Exactly solvable pieces for the SU(3) Heisenberg model on the star lattice, J = (1, 1/3)

SU(3) spins, each with three colours, sit on the infinite star lattice (3.12²). Its 2D cell has six sites (A1 to A6), and A6(0,−1) is A6 shifted by (0,−1) cells. Each cell's nine bonds form two symmetry classes:
class 1, J₁ = 1: A1–A2, A1–A3, A2–A3, A4–A5, A4–A6, A5–A6 (making triangles)
class 2, J₂ = 1/3: A1–A6(0,−1), A2–A4, A3–A5(−1,0) (making dimers)
H = Σ J Pᵢⱼ counts each bond once, and Pᵢⱼ swaps two sites' colours. Bound the ground-state energy per site, e.

Decimal bounds are rounded outwards (lower ones down, upper ones up). Gaps and percentages come from the printed numbers.

Let pₖ be the mean of ⟨P⟩ over class k. The classes have 1 and 1/2 bonds per site, so e = p₁ + (1/6)p₂. An operator inequality on a small piece, averaged over its symmetry copies, constrains p₁ and p₂ in any state. Minimizing e under such constraints gives a lower bound. A piece's sites are numbered as listed. The sum C of all swaps within a set equals Σ (column − row) over the boxes of its Young diagram, which has at most three rows, and subsets' diagrams combine by the Littlewood–Richardson rule. Diagrams are given by row lengths, in the order of the C terms.

Single bonds allow −1 ≤ p₁, p₂ ≤ 1, so e ≥ −7/6, with the optimum p = (−1, −1).

Stars.
(a) On the three-arm star {A1, A2, A3, A6(0,−1)}, P₁₂+P₁₃+P₁₄ = C(1…4) − C(2…4) has minimum −2, at [2,1,1] [2,1] (C = −2, 0), and next −1, at [3,1] [3] (C = 2, 3). Its bonds 1–2, 1–3 (class 1) and 1–4 (class 2) give 2p₁ + p₂ ≥ −2, which the last optimum's −3 violates.
By p₁ ≥ −1 and (a), e = (2/3)p₁ + (1/6)(2p₁ + p₂) ≥ −2/3 − 1/3 = −1, now at p = (−1, 0).

Simplices gain nothing, as p = (−1, 0) still satisfies the one inequality kept for these pieces: 3p₁ ≥ −3, from equal weights on the triangle {A1, A2, A3}.

Pieces with weighted inner bonds gain nothing, as p = (−1, 0) still satisfies all 3 inequalities kept for these pieces, which aren't listed here.

Trial states give upper bounds.
A group of n sites, antisymmetrized in n colours, has P = −1 inside. Between groups of n and m sites with s colours in common, ⟨P⟩ = s/(nm).
Colour {A1} with 1, {A2, A3} with 2,3, {A4} with 1 and {A5, A6} with 2,3, and repeat in every cell. Then p₁ = (2 × (−1) + 4 × 0)/6 = −1/3 and p₂ = (2 × 0 + 1/2)/3 = 1/6, so e ≤ −11/36 < −0.3055.
Colour {A1, A2, A3} with 1,2,3 and {A4, A5, A6} with 1,2,3, and repeat in every cell. Then p₁ = −1 and p₂ = 1/3, so e ≤ −17/18 < −0.9444.
Random colours have e = 7/18, and the second state gains 4/3 on that.

Each row keeps the pieces above it, except in the last column. Gaps run from the exact fractions above to the −17/18 of the second state, relative to that gain.
pieces added | inequalities kept for these pieces (the strongest for each left side) | e ≥ | gap | e ≥ from these and single bonds
single bonds | 4 | −1.1667 | 17% | −1.1667
stars | 3 | −1.0000 | 4.2% | −1.0000
simplices | 1 | −1.0000 | 4.2% | −1.1667
pieces with weighted inner bonds | 3 | −1.0000 | 4.2% | −1.1667
Of the inequalities kept in all rows together, five aren't printed above, as no bound in the table needs them.

So −1.0000 ≤ e ≤ −0.9444. The second state leaves slack 0 in p₁ ≥ −1 and 1/3 in (a). Multiplied by 2/3 and 1/6, that is 0% and 100% of the gap of 1/18. With e ≤ −17/18, single bonds and the lettered inequalities force p₁ ≤ −0.916; −0.167 ≤ p₂ ≤ 0.334. Separable pairs have p₁ ≥ 0, so there are entangled bonds in class 1.

Varying J₂ alone needs no new inequality. The bound is then a broken line:
J₂ | optimal p | e ≥
0 to 1 | (−1, 0) | −1
1 to 2 | (−1/2, −1) | −1/2 − (1/2)J₂